How a Zeeman field on C7 polarizes the rest of 1,2-dichlorobenzene

1,2-Dichlorobenzene, C₆H₄Cl₂, has the SMILES Clc1ccccc1Cl, whose order numbers its heavy atoms. It is held planar, with these (y, z) in Å and their images under y → −y: Cl1 (−1.58, 2.59), C2 (−0.70, 1.12), C3 (−1.39, −0.09), C4 (−0.70, −1.30). Hydrogens lie on the outer bisectors, with C–H = 1.09 Å. Ĥ is the Coulomb Hamiltonian of 10 π electrons (64 more are frozen) in 8 orbitals: π₁² π₂² π₃² π₄² π₅² of Hartree–Fock (RHF) in cc-pVDZ, and the 3 virtual π combinations closest to the STO-3G space. Its rounded integrals define a finite-basis problem, not the continuum one. Energies are in Eh, with totals counted from E(RHF) = −1148.555 Eh. The Fock levels are π₁ −0.575 (22% each on C2 and C7), π₂ −0.492 (43% each on Cl1 and Cl8), π₃ −0.471 (24% each on Cl1 and Cl8), π₄ −0.353 (31% each on C3 and C6), π₅ −0.339 (20% each on C2 and C7), π₆ 0.204 (25% each on C2 and C7), π₇ 0.213 (33% each on C3 and C6) and π₈ 0.434 (19% each on C4 and C5). Percentages are uncertified weights of orbitals on atoms and, below, of vectors in excitations i → a of the RHF determinant (only the largest are listed).

ψ is the lowest of 600 ¹A₁ states (in C₂v), with energy E₀. Let O_b be the π spin S_z on atom b, in Löwdin-orthogonalized projections of the valence STO-3G functions. Adding −εO_a to Ĥ, where a is C7, changes ⟨O_b⟩ by εR_b to first order. Bound R_b, first when b is C6. Bounds are rounded outwards. Widths are taken from the printed bounds; other table entries, intermediate steps and diagnostics use unrounded values.

As an exception, the self-response's ratio to the uncoupled one comes from the printed numbers. Its range is rounded outwards.

R_b = 2⟨f|K⁻¹|g⟩, where K = Ĥ − E₀, and f and g are O_aψ and O_bψ, both triplets. An untimed diagonalization, then verified, supplies ψ and the gap in K ⪰ Δ for each symmetry in which f has a part:
symmetry | states | lowest state | Δ | f consists of | ‖f‖ | ‖g‖ | ⟨f, g⟩
³A₁ | 744 | 41% π₄ → π₆ | 0.239 | 21% π₁ → π₇ and 19% π₅ → π₇ | 0.2026 | 0.2551 | −0.0309
³B₂ | 768 | 47% π₅ → π₆ | 0.185 | 30% π₅ → π₆ and 27% π₁ → π₆ | 0.3408 | 0.3061 | −0.0465

For any x and y, with residuals r = f − Kx and s = g − Ky, J = ⟨f, y⟩ + ⟨x, s⟩ is off by ⟨r|K⁻¹|s⟩. As ‖2K⁻¹ − 1/Δ‖ ≤ 1/Δ, R_b lies in 2J + (⟨r, s⟩ ± ‖r‖‖s‖)/Δ, summed over symmetries (Barnsley–Robinson). With x = y = 0 this is (−0.03092 ± 0.2026×0.2551)/0.239 + (−0.04653 ± 0.3408×0.3061)/0.185 ≈ [−1.17, 0.40]. Taking x = f/ω, with f's mean excitation energy ω = 0.335 and 0.301, and y likewise, gives −0.5633 + (−0.003024 ± 0.07979×0.06765)/0.239 + (−0.01675 ± 0.1742×0.1528)/0.185 ≈ [−0.84, −0.50]. Later rows make J stationary in larger spaces: the span of O_cψ over all atoms c, or excitations of the determinant. Widths are relative to the uncertified R_b = −0.659.
x and y | dimension | ms | 2J | centre shift | ± | R_b | relative width | R_a
x = y = 0 | 0 | 5 | 0 | −0.381 | 0.78 | [−1.17, 0.40] | 238% | [0.00, 1.60]
x ∝ f, y ∝ g | 2 | 6 | −0.563 | −0.103 | 0.166 | [−0.84, −0.50] | 52% | [1.01, 1.40]
span of all O_cψ | 7 | 7 | −0.576 | −0.117 | 0.147 | [−0.84, −0.54] | 46% | [1.10, 1.40]
singles | 15 | 14 | −0.481 | −0.361 | 0.638 | [−1.49, −0.20] | 196% | [0.86, 2.13]
up to doubles | 150 | 11 | −0.485 | −0.375 | 0.563 | [−1.43, −0.29] | 173% | [0.95, 2.09]
up to triples | 600 | 16 | −0.653 | −0.027 | 0.054 | [−0.74, −0.62] | 18% | [1.18, 1.30]
up to quadruples | 1170 | 29 | −0.6543 | −0.0228 | 0.027 | [−0.705, −0.650] | 8.3% | [1.195, 1.250]
up to quintuples | 1467 | 41 | −0.6588811 | −0.0000254 | 0.0000327 | [−0.658940, −0.658873] | 0.010% | [1.20112, 1.20126]

The 7 vectors made from the correlated ψ give an interval 3.8 times narrower than the 150 excitations of the determinant.

For all atoms, beside the uncertified sum over uncoupled RHF orbitals:
b | bonds from C7 | ⟨f, g⟩ | uncoupled | x ∝ f, y ∝ g | span of all O_cψ | up to quintuples | first of all the trial spaces to fix the sign
C7 | 0 | 0.1572 | 0.358 | [1.01, 1.40] | [1.10, 1.40] | [1.20112, 1.20126] | x ∝ f, y ∝ g
C2 | 1 | −0.0751 | −0.137 | [−0.86, −0.47] | [−0.85, −0.54] | [−0.65313, −0.65300] | x ∝ f, y ∝ g
C6 | 1 | −0.0775 | −0.141 | [−0.84, −0.50] | [−0.84, −0.54] | [−0.658940, −0.658873] | x ∝ f, y ∝ g
Cl8 | 1 | −0.0046 | −0.005 | [−0.005, 0.037] | [0.011, 0.042] | [0.025046, 0.025084] | span of all O_cψ
Cl1 | 2 | −0.0032 | −0.010 | [−0.054, −0.011] | [−0.055, −0.024] | [−0.037906, −0.037869] | x ∝ f, y ∝ g
C3 | 2 | 0.0156 | 0.004 | [0.13, 0.47] | [0.17, 0.48] | [0.294727, 0.294794] | x ∝ f, y ∝ g
C5 | 2 | 0.0159 | 0.005 | [0.10, 0.46] | [0.18, 0.49] | [0.305354, 0.305424] | x ∝ f, y ∝ g
C4 | 3 | −0.0284 | −0.074 | [−0.62, −0.27] | [−0.66, −0.35] | [−0.476578, −0.476508] | x ∝ f, y ∝ g

Alternation of the sign with the number of bonds provably fails at Cl8 and Cl1. The uncoupled estimate has the wrong sign at Cl8. By the best bounds on R_a, the self-response is 3.35 to 3.36 times the uncoupled one.